The spatial extent of nitrite from density matrices under an energy cap

Nitrite, NO₂⁻, lies in the yz plane, with z pointing from N along the bisector of its two equal bonds. It has N–O = 1.26 Å and ∠ONO = 116°. Ĥ is the Coulomb Hamiltonian of 10 electrons (14 more are frozen) in 8 orbitals: 3b₂² 1b₁² 4b₂² 1a₂² 6a₁² of Hartree–Fock (RHF) in aug-cc-pVDZ, and the 3 virtual combinations closest to the STO-3G space. Its rounded integrals define a finite-basis problem, not the continuum one. Energies are in mEh, with totals counted from E(RHF) = −204.120 Eh. The Fock levels are 3b₂ −430 (78% on O), 1b₁ −388 (58% on O), 4b₂ −213 (100% on O), 1a₂ −189 (100% on O), 6a₁ −161 (66% on O), 2b₁ 433 (58% on N), 7a₁ 905 (52% on O) and 5b₂ 955 (54% on N). Percentages are uncertified weights of orbitals on sets of like atoms and, below, of vectors in excitations i → a of the RHF determinant (only the largest are listed).

ψ is the lowest of 318 ¹A₁ states (in C₂v), and A is the spatial extent, Σr² over the 10 active electrons, about the centre of nuclear charge (in a₀²). Operators are projected on these states. Enclose ⟨A⟩ in ψ by semidefinite programs over the 319 elements of the one- and two-electron density matrices, given the electron number N, the spin S and an upper bound U on the energy. Bounds are rounded outwards. Widths are taken from the printed bounds; other table entries, intermediate steps and diagnostics use unrounded values.

The one-electron matrix of A has the rounded eigenvalues 2.9, 3.05, 3.13, 6.01, 6.48, 6.49, 6.71, 7.53. Filling the unrounded ones from either end with 5 pairs gives A₋ = 43.1 ≤ A ≤ A₊ = 66.5. Shell by shell, RHF gives 2×6.428 (3b₂) + 2×4.954 (1b₁) + 2×6.902 (4b₂) + 2×6.715 (1a₂) + 2×6.418 (6a₁) ≈ 62.83. Every state has ⟨O†O⟩ ≥ 0 for O ~ aa (D), a†a† (Q) and a†a (G), and ⟨O†O + OO†⟩ ≥ 0 for aaa (T1) and a†aa (T2). For O ~ a†a that keep its spin and spatial symmetry, the eigenstate ψ also obeys 5 Brillouin equations ⟨[Ĥ, O]⟩ = 0 (B) and, being the lowest, stability, ⟨[O†, [Ĥ, O]]⟩ ≥ 0 (St). So ⟨A⟩ lies between the extremes of A over all density matrices that pass these tests and have ⟨Ĥ⟩ ≤ U; no gap is needed. With U = −85.76, from full CI, verified dual solutions give these intervals, whose widths are in units of 0.468, the distance from RHF's 62.833 to the uncertified true 62.365:
conditions | largest block | seconds | energy ≥ | ⟨A⟩ | width
D and occupations ≤ 2 | 13 | 0.31 | −5986 | [43.5, 66.5] | 49
DQ | 13 | 0.43 | −471 | [52.2, 64.2] | 26
DQG | 18 | 0.88 | −94.9 | [61.7, 62.9] | 2.6
DQG + B | 18 | 0.89 | −94.9 | [61.96, 62.54] | 1.2
DQG + T1 + T2 | 132 | 24 | −86.27 | [62.22, 62.49] | 0.58
DQG + T1 + T2 + B | 132 | 24 | −86.27 | [62.29, 62.42] | 0.28

B removes 52% of the DQG width. It cannot raise the energy bound, since the relaxed set is closed under orbital rotations. T1 and T2 take the distance from that bound to U from 9.14 to 0.51, for which a square-root law predicts a width of 1.2×√(0.51/9.14) ≈ 0.28; it is 0.27. Keeping occupations between 0 and 2, DQG + B gives [61.90, 62.56] without D, [61.4, 62.7] without Q and [52.6, 62.8] without G.

On states of this N and S, with the squares O†O sorted by O's spin, the DQG certificates read, with rounded multipliers, A − 61.7 ⪰ 0.0322(U − Ĥ) + squares, whose mean in ψ includes 69% from singlet G, 12% from singlet Q and 10% from triplet G; and 62.9 − A ⪰ 0.0300(U − Ĥ) + squares, whose mean in ψ includes 68% from singlet G, 15% from triplet G and 7.3% from singlet Q. DQG's extreme one-electron density matrices (uncertified) differ most in:
element | of A | at the minimum | in ψ | at the maximum
1b₁–2b₁ | 1.42 | −0.189 | −0.090 | 0.009
3b₂–5b₂ | 1.54 | −0.027 | 0.019 | 0.066
2b₁ | 4.11 | 0.163 | 0.086 | 0.073
1a₂ | 6.71 | 1.913 | 1.951 | 1.965
The minimum has |⟨[Ĥ, O]⟩| = 190 for the rotation of 3b₂ into 5b₂, and a violated doublet T2 condition, led by a†(7a₁) a(5b₂) a(3b₂). The maximum has |⟨[Ĥ, O]⟩| = 190 for the rotation of 3b₂ into 5b₂, and a violated doublet T2 condition, led by a†(7a₁) a(5b₂) a(3b₂).

Looser caps give these intervals, beside the extremes over genuine states under the same cap:
cap U | all ¹A₁ states (uncertified) | DQG | DQG + B | DQG + B + St
none | – | [43.1, 66.5] | [43.2, 63.2] | [47.9, 63.0]
0 (RHF) | [60.6, 64.0] | [60.3, 64.1] | [60.9, 62.9] | [60.9, 62.9]
−80.0 (CISD) | [61.92, 62.80] | [61.5, 63.0] | [61.85, 62.60] | [61.85, 62.60]
−85.76 (full CI) | [62.348, 62.383] | [61.7, 62.9] | [61.96, 62.54] | [61.96, 62.54]

Under the RHF cap, DQG + B gives a narrower interval than perfect knowledge of which density matrices belong to states would. With no cap, B and St leave 65% of DQG's interval, and B alone 85%. The RHF value, 62.833, is first excluded by DQG + B, and DQG + T1 + T2 + B proves that correlation in this space lowers ⟨A⟩ by 0.41 to 0.55 a₀².